The kinetic energy of SeBr from energy bounds alone

SeBr has a bond of 2.29 Å, with z pointing from Se to Br. Ĥ is the Coulomb Hamiltonian of 9 electrons (60 more are frozen) in 8 orbitals: 15σ² 7π⁴ 8π³ of Hartree–Fock (ROHF) in cc-pVTZ, and the 3 virtual combinations with the largest summed exchange integrals with them. Its rounded integrals define a finite-basis problem, not the continuum one. Energies are in mEh, with totals counted from E(ROHF) = −4972.346 Eh. The spin-averaged Fock levels are 15σ −496 (56% on Br), 7π −474/−459, 8π −355/−216, 16σ 253 (57% on Se) and 3δ 923/925. Percentages are uncertified weights of orbitals on atoms and, below, of vectors in excitations i → a of the ROHF determinant (only the largest are listed).

ψ is the lowest of 588 ²B₂ states (in C₂v), and A is the kinetic energy, ½Σp² over the 9 active electrons (in Eh). Operators are projected on these states. Enclose ⟨A⟩ in ψ from the concavity of the lowest energy of Ĥ + λA, using a sharp floor under the second level and these trial states, found anew at each λ in fixed orbitals: configuration interaction truncated by excitation rank. Bounds are rounded outwards. Widths are taken from the printed bounds; other table entries, intermediate steps and diagnostics use unrounded values.

As exceptions, the worked example's bounds on ⟨A⟩, its δ, each λ* and ratios quoted in the text come from the printed numbers. The Ritz bound U is rounded up, and Temple's L down.

Shell by shell, ROHF gives 2×2.525 (15σ) + 4×2.307 (7π) + 3×2.324 (8π) ≈ 21.25. A's spectrum lies between A₋ = 20.7 and A₊ = 34.9. With ψ as a trial state, the lowest ²B₂ level of Ĥ + λ(A − 21.25) obeys E₀(λ) ≤ E₀(0) + λ(⟨A⟩ − 21.25). So ⟨A⟩ is enclosed by a Ritz bound U ≥ E₀(0) and Temple's L = E − σ²/(β − E) ≤ E₀(±λ), where E and σ are a trial state's mean energy and spread. β is the second level (at λ = 0, 90% 7π → 8π) rounded down, and is proved by an untimed Cholesky factorization after lifting the lowest state. λ is in mEh per Eh.

CISDT (246 functions) has U = −35.84. At λ = 100, L = −35.784 − 29.783²/(175 + 35.784) ≈ −40.00, so ⟨A⟩ ≥ 21.25 + (−40.00 + 35.84)/100 ≈ 21.20. At λ = −50, L = −41.864 − 43.672²/(120 + 41.864) ≈ −53.65, so ⟨A⟩ ≤ 21.25 + (−35.84 + 53.65)/50 ≈ 21.61.
λ | E | σ | β | L | ⟨A⟩
−200 | −221.38 | 152 | −202 | −1419.59 | ≤ 28.17
−100 | −53.91 | 49.6 | 83 | −71.91 | ≤ 21.62
−50 | −41.86 | 43.7 | 120 | −53.65 | ≤ 21.61
−20 | −37.65 | 40.4 | 137 | −47.02 | ≤ 21.81
−10 | −36.66 | 39.4 | 141 | −45.41 | ≤ 22.21
0 | −35.84 | 38.4 | 146 | −43.97 | –
20 | −34.72 | 36.5 | 153 | −41.83 | ≥ 20.95
50 | −34.16 | 33.8 | 163 | −39.97 | ≥ 21.16
100 | −35.78 | 29.8 | 175 | −40.00 | ≥ 21.20
200 | −46.52 | 22.9 | 189 | −48.75 | ≥ 21.18
500 | −117.88 | 11.4 | 198 | −118.30 | ≥ 21.08

Summed over excited states, the uncertified curvature −E₀″(0) is χ = 2×0.119²/182 (90% 7π → 8π) + 2×0.566²/587 (96% 15σ → 16σ) + 2×0.122²/779 (63% 15σ 7π → 8π 16σ) + 2×0.362²/1027 (76% 15σ² → 16σ²) + … ≈ 0.00174. If the uncertainty δ = U − L(0) = 8.13 and χ stayed constant, ±λ would give a width of 2δ/λ + χλ, which is least, 0.34, at λ* = √(16.26/0.00174) ≈ 97. Of the actual 0.41, rounding aside, about 66% comes from the errors of L, 31% from curvature and the rest from the error of U. Upper bounds E cannot replace L: doing so at λ = ±2 would claim [21.3210, 21.3245], and miss the true 21.3260.

For each trial space, trying round λ in a range set by λ*, the excitation gap and A's spread, and with the width in units of 0.0763, the distance from ROHF's 21.2497 to the uncertified true 21.3260:
trial | dimension | ms each | δ | λ* | best λ tried | lower | upper | width
ROHF | 1 | <0.1 | 430 | 700 | 500, −100 | A₋ | 29.4 | 110
CIS | 6 | 0.3 | 430 | 700 | 500, −100 | 20.7 | 27.9 | 94
CISD | 78 | 0.6 | 9.3 | 100 | 100, −50 | 21.15 | 21.65 | 6.6
CISDT | 246 | 4 | 8.1 | 97 | 100, −50 | 21.20 | 21.61 | 5.4
CISDTQ | 460 | 17 | 0.047 | 7.4 | ±10 | 21.313 | 21.341 | 0.37
CISDTQ5 | 568 | 27 | 0.030 | 5.9 | ±5 | 21.316 | 21.337 | 0.28

From CISDT to CISDTQ5, δ shrinks 270-fold and the width 20-fold. The ROHF value, 21.2497, is first excluded by CISDTQ, and CISDTQ5 proves that correlation in this space raises ⟨A⟩ by 0.066 to 0.088 Eh. Of the uncertified shift, 0.0763, changes of occupation (chiefly 15σ −0.022, 7π −0.025, 8π +0.002, 16σ +0.026 and 3δ +0.019) supply 0.0903. The other −0.0140 is off-diagonal, A_pq times the density matrix, with its largest terms from 7π–8π (2×0.253×(−0.0418) ≈ −0.021) and 15σ–16σ (2×0.427×0.0117 ≈ 0.010).

Varying Se–Br, with new orbitals, CISDTQ5 gives:
Se–Br | ROHF value | β − U | δ | λ | lower | upper
2.29 Å | 21.25 | 182 | 0.030 | ±5 | 21.316 | 21.337
2.70 Å | 20.573 | 138 | 0.096 | ±10 | 20.677 | 20.733
3.10 Å | 20.292 | 106 | 0.24 | ±10 | 20.449 | 20.549
3.70 Å | 20.222 | 77 | 0.61 | ±10 | 20.47 | 20.68

So ⟨A⟩ falls at each step up to 3.10 Å.